Certified correlations of the spin-(1, ½) XY comb with single-ion anisotropy and biquadratic exchange

Each cell n ∈ ℤ has spins aₙ and bₙ of lengths 1 and ½ (ħ = 1), and

H = Σₙ [aˣₙaˣₙ₊₁ + 0.75 aʸₙaʸₙ₊₁ + 2 aˣₙbˣₙ + 1.5 aʸₙbʸₙ + 0.25 (aᶻₙ)² − (aₙ·aₙ₊₁)²].

Bound the mean of O = aˣₙbˣₙ, averaged over n, in every ground state, and then other correlations.

Bounds, including those on probabilities, are rounded outwards (lower ones down, upper ones up). Widths and probabilities come from the printed bounds.

The spectrum of O runs from −0.5 to 0.5. A matrix-product state of bond dimension χ = 48 has energy at most U = −4.3312 per cell. A ground state of H is a trial state for H + tΣₙO, so if that operator's energy is at least L(t), then t⟨O⟩ ≥ L(t) − U.

For t = −2, that operator is the sum of the translates of

K = 0.5 aˣ₁aˣ₂ + 0.5 aˣ₂aˣ₃ + 0.375 aʸ₁aʸ₂ + 0.375 aʸ₂aʸ₃ + 1.5 aʸ₂bʸ₂ − 0.25 (aᶻ₁)² + 0.75 (aᶻ₂)² − 0.25 (aᶻ₃)² − 0.5 (a₁·a₂)² − 0.5 (a₂·a₃)².

The cluster also holds b₁, which this operator leaves free but the sectors count. The sectors of K begin at −4.112 for even parity under Π(−1)^(s − m) and −4.112 for odd. So ⟨O⟩ ≤ (−4.112 + 4.3312)/(−2) ≤ −0.109.

Averaged over translations, any state's density matrix on the consecutive sites b₁, a₂, b₂, a₃, b₃, a₄ (written b₁…a₄) has equal marginals on its first and last four spins. Minimizing the energy over all such matrices, at round values of t picked with hindsight from the optimization below, gives:

t | L(t) | ⟨O⟩
−2 | −4.012 | ≤ −0.159
−1 | −4.093 | ≤ −0.238
−0.5 | −4.221 | ≤ −0.220
1 | −4.801 | ≥ −0.470
2 | −5.243 | ≥ −0.456
5 | −6.641 | ≥ −0.462

With t optimized for each side, and shown rounded, the interval closes as follows. Each row rests on separate certificates, which are not printed. Widths are fractions of the operator's spectral range.

best cluster tried of each length, by L(0) | L(0) | best t (lower, upper) | ⟨O⟩ | width | time
a₁b₁a₂ | −5.376 | 20, −4.72 | −0.490 to 0.257 | 75% | 0.03 s
a₁…b₂ | −5.376 | 20, −4.72 | −0.490 to 0.257 | 75% | 0.04 s
a₁…a₃ | −4.429 | 2.8, −1.12 | −0.459 to −0.200 | 26% | 0.1 s
b₁…a₄ | −4.394 | 2.3, −0.817 | −0.456 to −0.243 | 21% | 0.6 s

Without any U, b₁…a₄ allows −0.5 to 0.5; with U = −3.877 (χ = 1), −0.5 to 0.061; with U = −4.188 (χ = 2), −0.487 to −0.109.

The same method bounds other means. The last two columns, from the density matrix that gives L(0) and from the trial state, are uncertified.

operator | spectral range | proved on b₁…a₄ | width | at L(0) | trial state
aˣₙaˣₙ₊₁ | 2 | −0.887 to −0.523 | 18% | −0.732 | −0.805
aʸₙaʸₙ₊₁ | 2 | −0.568 to −0.178 | 20% | −0.357 | −0.244
aˣₙbˣₙ | 1 | −0.456 to −0.243 | 21% | −0.375 | −0.423
aʸₙbʸₙ | 1 | −0.282 to −0.022 | 26% | −0.144 | −0.093
(aᶻₙ)² | 1 | 0.382 to 0.597 | 22% | 0.488 | 0.484
(aₙ·aₙ₊₁)² | 3 | 2.343 to 2.734 | 13% | 2.550 | 2.479
aᶻₙbᶻₙ | 1 | −0.155 to 0.019 | 17% | −0.072 | −0.064
bˣₙaˣₙ₊₁ | 1 | 0.216 to 0.450 | 23% | 0.361 | 0.412
bᶻₙaᶻₙ₊₁ | 1 | −0.079 to 0.062 | 14% | −0.010 | −0.001

These averages over n have consequences. The spin aₙ has z component 0 with mean probability 40.3 to 61.8%. The signs of ⟨aᶻₙbᶻₙ⟩ and ⟨bᶻₙaᶻₙ₊₁⟩ stay open.